Grand potential of free fermions on the square-centred square–octagon lattice at T = 1/2

The infinite square-centred square–octagon lattice has sites A to E in each cell (r₁,r₂). The bonds are A–B, A–C, A–D, A–E(0,−1), B–C, B–D(−1,0), B–E, C–D, C–E, D–E and their translates, where a bare letter means cell 0. Spinless fermions hop with the one-particle matrix h, whose elements are −1 on every bond, with site energies 1 on A, B, D, E and −1 on C measured from the chemical potential. With Boltzmann's constant 1, bound W = 3/10 − T ln 2 − Ω, where Ω is the grand potential per site.

Bounds are rounded outwards (lower ones down, upper ones up), and the gaps between them come from the printed numbers.

Over h's eigenvalues ε, Ω = ⟨ε⟩/2 − T⟨ln 2cosh(ε/2T)⟩. So W is the mean of g(x) = (1/2) ln cosh(√x) over the spectrum of x = h². As a sum of T ln(1 + x/ν²) over Matsubara frequencies ν, g has derivatives of alternating sign. The largest absolute row sum of h is 5, so x ≤ 25.

Summing the squares in a row of hᵏ gives the diagonal of h²ᵏ.
At A, B, D and E, h²: 5×1² = 5; h⁴: 5² + 3² + 2×2² + 7×1² = 49; h⁶: 2×12² + 10² + 8² + 7² + 3×3² + 4×2² + 9×1² = 553.
At C, h²: 5×1² = 5; h⁴: 5² + 4×2² + 4×1² = 45; h⁶: 13² + 4×8² + 16×1² = 441; h⁸: 45² + 4×22² + 4×10² + 4×4² + 4×3² + 16×1² = 4477.

For k = 0, 1, …, the moments mₖ = ⟨xᵏ⟩ begin 1, 5, 241/5, 2653/5, 31169/5, 76497, 4857397/5, 63496913/5. The means of (25 − x)xᵏ begin 20, 384/5, 3372/5, 35156/5, 79348, 4704728/5.

A Gauss, Radau or Lobatto rule replaces the spectrum by a few weighted nodes with the same moments up to order K, fixing none, one or both ends of x's range as nodes. The others are the roots of a polynomial that is orthogonal under the weight which vanishes at those ends. The rule integrates a Hermite interpolant of g, whose remainder has one sign, so rules with a node at 0 give lower bounds and the others upper bounds.
K = 1: Lobatto gives (4/5) g(0) + (1/5) g(25), so W ≥ 0.430.
   Gauss gives g(5), so W ≤ 0.778.
K = 2: Radau gives (116/241) g(0) + (125/241) g(241/25), so W ≥ 0.625.
   Radau gives (500/529) g(96/25) + (29/529) g(25) ≈ 0.608 + 0.118, so W ≤ 0.726.
K = 3: Lobatto gives 0.4502 g(0) + 0.5392 g(281/32) + 0.01059 g(25) ≈ 0 + 0.6128 + 0.0228, so W ≥ 0.635.
   Gauss, from the roots of 145x² − 1810x + 2061, gives 0.6248 g(1.267) + 0.37521 g(11.215) ≈ 0.1664 + 0.4985, so W ≤ 0.665.
K = 4: Radau, from the roots of 2061x² − 34963x + 118330, gives 0.36217 g(0) + 0.37271 g(4.6701) + 0.26512 g(12.294) ≈ 0 + 0.276 + 0.373, so W ≥ 0.649.
   Radau, from the roots of 11859x² − 138797x + 133095, gives 0.5927 g(1.054) + 0.4047 g(10.65) + 0.002629 g(25) ≈ 0.135 + 0.520 + 0.006, so W ≤ 0.661.
K = 5: Lobatto, from the roots of 133095x² − 2112633x + 6366434, gives 0.34454 g(0) + 0.35483 g(4.0436) + 0.29995 g(11.83) + 0.00067888 g(25) ≈ 0 + 0.2369 + 0.4120 + 0.0015, so W ≥ 0.6504.
   Gauss, from the roots of 53569x³ − 1128067x² + 5813290x − 3117332, gives 0.5001 g(0.6053) + 0.3213 g(7.321) + 0.17859 g(13.132) ≈ 0.0691 + 0.3240 + 0.2618, so W ≤ 0.6549.

Gaps are relative to the last row's midpoint, W ≈ 0.653, and some odd K are skipped.
K | W ≥ | W ≤ | gap/W
6 | 0.6521 | 0.6542 | 0.32%
7 | 0.65233 | 0.65300 | 0.10%
8 | 0.65262 | 0.65291 | 0.044%
10 | 0.652739 | 0.652784 | 0.0069%
12 | 0.6527534 | 0.6527626 | 0.0014%
14 | 0.6527555 | 0.6527572 | 0.00026%
16 | 0.65275607 | 0.65275638 | 4.7×10⁻⁵%
These rules and 20 exact moments took 0.3 s. The high-temperature series begins 5/4 − 241/120 + 2653/450 − 529873/25200 ≈ −15.89, with growing terms. Over a range of T, K = 8 gives:
T | W ≥ | W ≤
2 | 0.285846 | 0.285847
1 | 0.474097 | 0.474099
1/2 | 0.65262 | 0.65291
1/4 | 0.7699 | 0.7748
1/8 | 0.832 | 0.851

Now reverse the hopping's sign on the A–D bonds.
At A and D, h²: 5×1² = 5; h⁴: 5² + 3² + 2² + 7×1² = 45; h⁶: 11² + 10² + 3×8² + 4² + 3×2² + 12×1² = 453.
At B and E, h²: 5×1² = 5; h⁴: 5² + 2×2² + 8×1² = 41; h⁶: 2×10² + 8² + 7² + 6² + 4² + 3×2² + 12×1² = 389.
At C, h²: 5×1² = 5; h⁴: 5² + 2×2² + 4×1² = 37; h⁶: 9² + 2×8² + 2×6² + 16×1² = 297.
The moments become 1, 5, 209/5, 1981/5, 3981, 41521, …, first differing at m₂. With the same K for both models, it takes K = 3 to prove that this lowers Ω, by W ≥ 0.666 against the old bound, W ≤ 0.665.